CH₃⁸⁺ as a square, lowest π state: a lower bound from the local energy of a combination of Slater functions

An electron moves around these fixed nuclei, with positions (x, y, z) in bohr:
  1: charge 6 at (0.02, 0.02, 0)
  2: charge 1 at (−1.98, 0.02, 0)
  3: charge 1 at (−1.98, −1.98, 0)
  4: charge 1 at (0.02, −1.98, 0)
E is the lowest level that is odd in z. In atomic units, without the constant repulsion between the nuclei, H = −∇²/2 + V, where V is the sum over the nuclei of −(charge)/(distance from the nucleus). The lowest such state is χ = z times a positive function, as it has no nodes beyond those that its symmetry forces. Since ∇²χ = 0, ∇²(χf) = χΔf, where Δf = ∇²f + 2∇χ·∇f/χ.
A variational calculation with many Gaussians gives E ≈ −5.816 (computed). The task is to prove a lower bound without a basis set.

Terms that are alike share a coefficient, and are written as sums:
  Σ is over all the nuclei
  Σ_A is over nucleus 1
  Σ_B is over nuclei 2 and 4
  Σ_C is over nucleus 3
  Σ_K is over the pairs (1, 2) and (1, 4), 2.0 apart
  Σ_L is over the pairs (2, 3) and (4, 3), 2.0 apart
  Σ_M is over the pair (1, 3), 2.8 apart
  Σ_N is over the pair (2, 4), 2.8 apart
Inside a sum, a is the electron's distance from the first nucleus and b from the second. So |∇a| = 1 and Δa = 4/a, and c = ∇a·∇b is the cosine of the angle between the directions to the two nuclei. Also r² = x² + y² + z².

For a positive function P, which may have cusps but no kink across a surface, the local energy of φ = χP is
  W = Hφ/φ = V − ΔP/(2P).
For any state ψ of this symmetry, integration by parts gives ⟨ψ|H − W|ψ⟩ = ∫|∇ψ − ψ∇φ/φ|²/2 ≥ 0, so E ≥ inf W (Barta's inequality). If P is a linear combination of fixed functions, W ≥ a given bound is one linear constraint on the coefficients for each point, so the best bound comes from linear programs, and needs no integrals. Only a few constraints are active. Adding a multiple of f to P changes W at the rate ((V − W)f − Δf/2)/P. The sum of these rates, weighted by the active constraints' Lagrange multipliers, is the rate at which the best bound starts to change, so it gives the coefficient's sign. The exception is an f that outgrows P far away, as a negative coefficient would then make P negative. Limits are for ε → 0⁺. Where W diverges, the constraint is that its leading coefficient is not negative, and the rates are those of that coefficient. The rates use the printed coefficients. Multipliers and optimized values are only computed. The multipliers add up to 1, apart from those where W diverges, and negligible ones are left out. “Proved” means that P > 0 and W ≥ the bound were verified for all configurations by interval arithmetic on boxes, with 1/r as a coordinate far away, and with each pole bounded through its coefficient. Proved bounds are rounded down, and the gaps and their percentages come from the bounds and E as printed.

Far away, W tends to −k²/2 if P falls off as exp(−kr), so the bound can only approach E if k ≤ √(−2E) ≈ 3.41. Start with equal orbitals on all the nuclei, P = Σ(exp(−3.2a)). At a nucleus, W has a pole with coefficient 6.4/P minus the charge. For one nucleus of each kind:
  nucleus 1: P ≈ 1.003, coefficient 0.381
  nucleus 2: P ≈ 1.003, coefficient 5.381
  nucleus 3: P ≈ 1.003, coefficient 5.381
No pole is negative, and E ≥ −7.39 is proved, which leaves a gap of 1.6 to the computed E. W is lowest at (−0.7, −0.7, 0), 1.0 from nucleus 1, which is constraint (1).

Each new term comes from a scan of simple ones, with exponents and constants sized from the variational calculation. Every candidate in turn is added, with all the coefficients roughly optimized, and is set aside if that fails or makes them very large. One of the rest is picked by how close its bound comes to the computed E, with a penalty for a long formula. The other candidates shown are sampled afterwards, favouring those that gain, but leaving out any that beat it or nearly tie. Pairs of the candidates shown are tried too, though some may be skipped. A pair is kept only if it looks clearly better than those tried that include the term picked and have no tiny coefficient. The search also tries dropping a term that it added earlier. These tries are reported only when they are adopted.

Round 1. About 120 candidates are tried for a term βf, including these:
  f = Σ_M((a − b) exp(−3.2a)), Δf = Σ_M((4/a − 4/b − 19.2 + 12.8b/a + 10.24a − 10.24b + 6.4c) exp(−3.2a)).
  f = Σ_M(exp(−2.56a − 0.64b)), Δf = Σ_M((−10.24/a − 2.56/b + 0.4096(17 + 8c)) exp(−2.56a − 0.64b)).
  f = Σ_K(exp(−1.6a − 1.6b)/(a + b)), Δf = Σ_K((−6.4/(a(a + b)) − 6.4/(b(a + b)) + 5.12(1 + c)/(a + b) − 4/(a(a + b)²) − 4/(b(a + b)²) + 6.4(1 + c)/(a + b)² + 4(1 + c)/(a + b)³) exp(−1.6a − 1.6b)).
One more from the sample is left out, because its weighted sum of rates is unreliable.
With all the coefficients optimized again:
  f | rate at (1) | best β | bound
  Σ_M((a − b) exp(−3.2a)) | 3.2 | 0.12 | −7.02
  Σ_M(exp(−2.56a − 0.64b)) | 1.3 | 2.6 | −6.29
  Σ_K(exp(−1.6a − 1.6b)/(a + b)) | 0.80 | 4.2 | −6.38
Keep Σ_M(exp(−2.56a − 0.64b)), so that P = Σ(exp(−3.2a)) + β Σ_M(exp(−2.56a − 0.64b)).
With β = 2.6, E ≥ −6.3 is proved, which leaves a gap of 0.48.
At the optimum, the active constraints are:
  (1) (−0.8, 0.5, 0), 0.95 from nucleus 1: multiplier 0.94
  (2) (0.06, 0.06, 0), 0.057 from nucleus 1: multiplier 0.06

Round 2. About 120 candidates are tried for a term γf, including these:
  f = Σ_M((b² − a²) exp(−6b)), Δf = Σ_M((24a²/b − 48b − 36a² + 24ac + 36b²) exp(−6b)).
  f = Σ_K((a + b) exp(−1.6a − 1.6b)), Δf = Σ_K((4/a − 6.4(a + b)/a + 4/b − 6.4(a + b)/b − 6.4(1 + c) + 5.12(1 + c)(a + b)) exp(−1.6a − 1.6b)). It outgrows P far away, so γ ≥ 0.
  f = Σ_L(exp(−1.6a − 1.6b)/(a + b)), Δf = Σ_L((−6.4/(a(a + b)) − 6.4/(b(a + b)) + 5.12(1 + c)/(a + b) − 4/(a(a + b)²) − 4/(b(a + b)²) + 6.4(1 + c)/(a + b)² + 4(1 + c)/(a + b)³) exp(−1.6a − 1.6b)).
  f = Σ_N((a + b) exp(−1.6a − 1.6b)), Δf = Σ_N((4/a − 6.4(a + b)/a + 4/b − 6.4(a + b)/b − 6.4(1 + c) + 5.12(1 + c)(a + b)) exp(−1.6a − 1.6b)). It outgrows P far away, so γ ≥ 0.
  f = Σ_A(exp(−3.2a)), Δf = Σ_A((10.24 − 12.8/a) exp(−3.2a)).
  f = Σ_K(exp(−3.2b)/(0.5 + a)), Δf = Σ_K((−12.8/(b(0.5 + a)) + 10.24/(0.5 + a) − 4/(a(0.5 + a)²) + 6.4c/(0.5 + a)² + 2/(0.5 + a)³) exp(−3.2b)).
With all the coefficients optimized again:
  f | rates at (1), (2) | weighted sum | best γ | bound
  Σ_M((b² − a²) exp(−6b)) | −0.000046, −0.000023 | −0.000045 | no gain (meaning under about 1% of what is left to gain)
  Σ_K((a + b) exp(−1.6a − 1.6b)) | 1.3, −7.6 | 0.77 | 0.14 | −6.23
  Σ_L(exp(−1.6a − 1.6b)/(a + b)) | −0.014, −0.013 | −0.014 | −1.0 | −6.28
  Σ_N((a + b) exp(−1.6a − 1.6b)) | −0.020, −0.50 | −0.049 | no gain
  Σ_A(exp(−3.2a)) | 0.028, 4.8 | 0.31 | 15 | −6.05
  Σ_K(exp(−3.2b)/(0.5 + a)) | 0.067, −0.21 | 0.050 | 0.40 | −6.28
Keep Σ_A(exp(−3.2a)), so that P = Σ(exp(−3.2a)) + β Σ_M(exp(−2.56a − 0.64b)) + γ Σ_A(exp(−3.2a)).
With γ = 20 and β = 47, E ≥ −6.06 is proved, which leaves a gap of 0.24.
At the optimum, the active constraints are:
  (1) (−1, 0.6, 0), 1.1 from nucleus 2: multiplier 0.76
  (2) (0.3, 0.3, 0), 0.40 from nucleus 1: multiplier 0.24

Round 3. About 120 candidates are tried for a term δf, including these:
  f = Σ_K((b − a) exp(−3.2b)), Δf = Σ_K((−4/a + 4/b − 19.2 + 12.8a/b − 10.24a + 10.24b + 6.4c) exp(−3.2b)).
  f = Σ_M(exp(−3.2a − 1.6b)), Δf = Σ_M((−12.8/a − 6.4/b + 2.56(5 + 4c)) exp(−3.2a − 1.6b)).
  f = Σ_C(a³ exp(−3.2a)), Δf = Σ_C((18a − 32a² + 10.24a³) exp(−3.2a)). It outgrows P far away, so δ ≥ 0.
  f = Σ_N((a − b) exp(−3.2a) + (b − a) exp(−3.2b)), Δf = Σ_N((4/a − 4/b − 19.2 + 12.8b/a + 10.24a − 10.24b + 6.4c) exp(−3.2a) + (−4/a + 4/b − 19.2 + 12.8a/b − 10.24a + 10.24b + 6.4c) exp(−3.2b)).
  f = z² exp(−3.2√(2 + r²))/(2 + r²), Δf = (6/(2 + r²) − 28.8z²/((2 + r²)√(2 + r²)) − 18z²/(2 + r²)² + 10.24r²z²/(2 + r²)² + 16r²z²/((2 + r²)²√(2 + r²)) + 8r²z²/(2 + r²)³) exp(−3.2√(2 + r²)).
  f = Σ_L(ab exp(−3a − 3b)), Δf = Σ_L((4a/b + 4b/a − 6a(3 + c) − 6b(3 + c) + 2c + 18ab(1 + c)) exp(−3a − 3b)).
With all the coefficients optimized again:
  f | rates at (1), (2) | weighted sum | best δ | bound
  Σ_K((b − a) exp(−3.2b)) | 0.13, −0.0030 | 0.098 | 0.42 | −6.011
  Σ_M(exp(−3.2a − 1.6b)) | −0.00038, −0.00093 | −0.00051 | −130 | −5.971
  Σ_C(a³ exp(−3.2a)) | −0.0039, −0.0015 | −0.0033 | no gain
  Σ_N((a − b) exp(−3.2a) + (b − a) exp(−3.2b)) | 0.055, 0.00039 | 0.042 | 0.31 | −6.026
  z² exp(−3.2√(2 + r²))/(2 + r²) | −0.0028, −0.0015 | −0.0025 | −16 | −6.000
  Σ_L(ab exp(−3a − 3b)) | −0.00014, −0.0000022 | −0.00011 | no gain
Keep Σ_M(exp(−3.2a − 1.6b)), so that P = Σ(exp(−3.2a)) + β Σ_M(exp(−2.56a − 0.64b)) + γ Σ_A(exp(−3.2a)) + δ Σ_M(exp(−3.2a − 1.6b)).
With δ = −100, γ = 12.3 and β = 33, E ≥ −5.975 is proved, which leaves a gap of 0.16.
At the optimum, the active constraints are:
  (1) (−1, 0.4, 0), 1.1 from nuclei 1 and 2: multiplier 0.75
  (2) (0.3, 0.3, 0), 0.40 from nucleus 1: multiplier 0.15
  (3) (−0.1, −0.1, 0), 0.17 from nucleus 1: multiplier 0.1

Round 4. So far k = 3.2. Try other values in P = Σ(exp(−ka)) + β Σ_M(exp(−0.8ka − 0.2kb)) + γ Σ_A(exp(−ka)) + δ Σ_M(exp(−ka − 0.5kb)), optimizing the coefficients for each:
  k = 2.4: −9.722
  k = 2.7: −7.767
  k = 2.9: −6.616
  k = 3.2: −5.971
  k = 3.4: set aside (meaning that the optimization failed, or made a coefficient far larger)
So k stays at 3.2.

Round 5. About 120 candidates are tried for a term ηf, including these:
  f = Σ_B(exp(−3.2a)/(2 + a)), Δf = Σ_B((−12.8/(a(2 + a)) + 10.24/(2 + a) − 4/(a(2 + a)²) + 6.4/(2 + a)² + 2/(2 + a)³) exp(−3.2a)).
  f = Σ_K(a exp(−3.2b)), Δf = Σ_K((4/a − 12.8a/b + 10.24a − 6.4c) exp(−3.2b)). It outgrows P far away, so η ≥ 0.
  f = Σ_K(b exp(−3.2a)), Δf = Σ_K((4/b − 12.8b/a + 10.24b − 6.4c) exp(−3.2a)). It outgrows P far away, so η ≥ 0.
  f = Σ_K((a − b)² exp(−1.6a − 1.6b)), Δf = Σ_K((8(a − b)/a − 6.4(a − b)²/a − 8(a − b)/b − 6.4(a − b)²/b + 4(1 − c) + 5.12(1 + c)(a − b)²) exp(−1.6a − 1.6b)).
  f = Σ_B(a² exp(−3.2a)), Δf = Σ_B((10 − 25.6a + 10.24a²) exp(−3.2a)). It outgrows P far away, so η ≥ 0.
  f = Σ_M((a − b) exp(−3.2a)).
  f = Σ_C(a³ exp(−3.2a)). It outgrows P far away, so η ≥ 0.
With all the coefficients optimized again:
  f | rates at (1), (2), (3) | weighted sum | best η | bound
  Σ_B(exp(−3.2a)/(2 + a)) | −0.012, −0.00078, −0.0038 | −0.0095 | −1.7 | −5.956
  Σ_K(a exp(−3.2b)) | −0.20, −0.0019, −0.0087 | −0.15 | no gain
  Σ_K(b exp(−3.2a)) | −0.18, 0.35, 0.016 | −0.081 | no gain
  Σ_K((a − b)² exp(−1.6a − 1.6b)) | −0.15, −0.023, 0.0049 | −0.12 | −1.4 | −5.927
  Σ_B(a² exp(−3.2a)) | 0.057, −0.014, −0.048 | 0.036 | 5.0 | −5.943
  Σ_M((a − b) exp(−3.2a)) | 0.117, −0.350, −0.486 | −0.013 | −1.5 | −5.964
  Σ_C(a³ exp(−3.2a)) | −0.0088, −0.0025, −0.011 | −0.0081 | no gain
Keep Σ_K((a − b)² exp(−1.6a − 1.6b)), so that P = Σ(exp(−3.2a)) + β Σ_M(exp(−2.56a − 0.64b)) + γ Σ_A(exp(−3.2a)) + δ Σ_M(exp(−3.2a − 1.6b)) + η Σ_K((a − b)² exp(−1.6a − 1.6b)).
With η = −1, δ = −170, γ = 26 and β = 60, E ≥ −5.931 is proved, which leaves a gap of 0.12.
At the optimum, the active constraints are:
  (1) (0.7, −0.4, 0), 0.80 from nucleus 1: multiplier 0.82
  (2) (−0.3, −0.3, 0), 0.45 from nucleus 1: multiplier 0.13
  (3) (−1.2, 0.4, 0), 0.87 from nucleus 2: multiplier 0.05

Round 6. About 120 candidates are tried for a term ζf, including these:
  f = exp(−3.2√(0.5 + r²)), Δf = (10.24r²/(0.5 + r²) + 3.2r²/((0.5 + r²)√(0.5 + r²)) − 16/√(0.5 + r²)) exp(−3.2√(0.5 + r²)).
  f = Σ_M((a + b)² exp(−1.6a − 1.6b)), Δf = Σ_M((8(a + b)/a − 6.4(a + b)²/a + 8(a + b)/b − 6.4(a + b)²/b + 4(1 + c) − 12.8(1 + c)(a + b) + 5.12(1 + c)(a + b)²) exp(−1.6a − 1.6b)). It outgrows P far away, so ζ ≥ 0.
  f = Σ_K((a − b) exp(−3.2a)), Δf = Σ_K((4/a − 4/b − 19.2 + 12.8b/a + 10.24a − 10.24b + 6.4c) exp(−3.2a)).
  f = Σ_M(a² exp(−3.2b)), Δf = Σ_M((10 − 12.8a²/b + 10.24a² − 12.8ac) exp(−3.2b)). It outgrows P far away, so ζ ≥ 0.
With all the coefficients optimized again:
  f | rates at (1), (2), (3) | weighted sum | best ζ | bound
  exp(−3.2√(0.5 + r²)) | 0.0093, −0.0083, 0.00084 | 0.0066 | 7.3 | −5.902
  Σ_M((a + b)² exp(−1.6a − 1.6b)) | −0.0094, −0.039, 0.031 | −0.011 | no gain
  Σ_K((a − b) exp(−3.2a)) | 0.018, 0.081, 0.13 | 0.032 | 1.1 | −5.882
  Σ_M(a² exp(−3.2b)) | −0.00010, −0.00054, −0.0038 | −0.00034 | no gain
Keep Σ_K((a − b) exp(−3.2a)), so that P = Σ(exp(−3.2a)) + β Σ_M(exp(−2.56a − 0.64b)) + γ Σ_A(exp(−3.2a)) + δ Σ_M(exp(−3.2a − 1.6b)) + η Σ_K((a − b)² exp(−1.6a − 1.6b)) + ζ Σ_K((a − b) exp(−3.2a)).
With ζ = 1.2, η = −2.2, δ = −13, γ = 22 and β = 8.5, E ≥ −5.884 is proved, which leaves a gap of 0.068.

In all, P = Σ(exp(−3.2a)) + 8.5 Σ_M(exp(−2.56a − 0.64b)) + 22 Σ_A(exp(−3.2a)) − 13 Σ_M(exp(−3.2a − 1.6b)) − 2.2 Σ_K((a − b)² exp(−1.6a − 1.6b)) + 1.2 Σ_K((a − b) exp(−3.2a))
gives E ≥ −5.884. The gap is 1.2% of the binding energy, −E.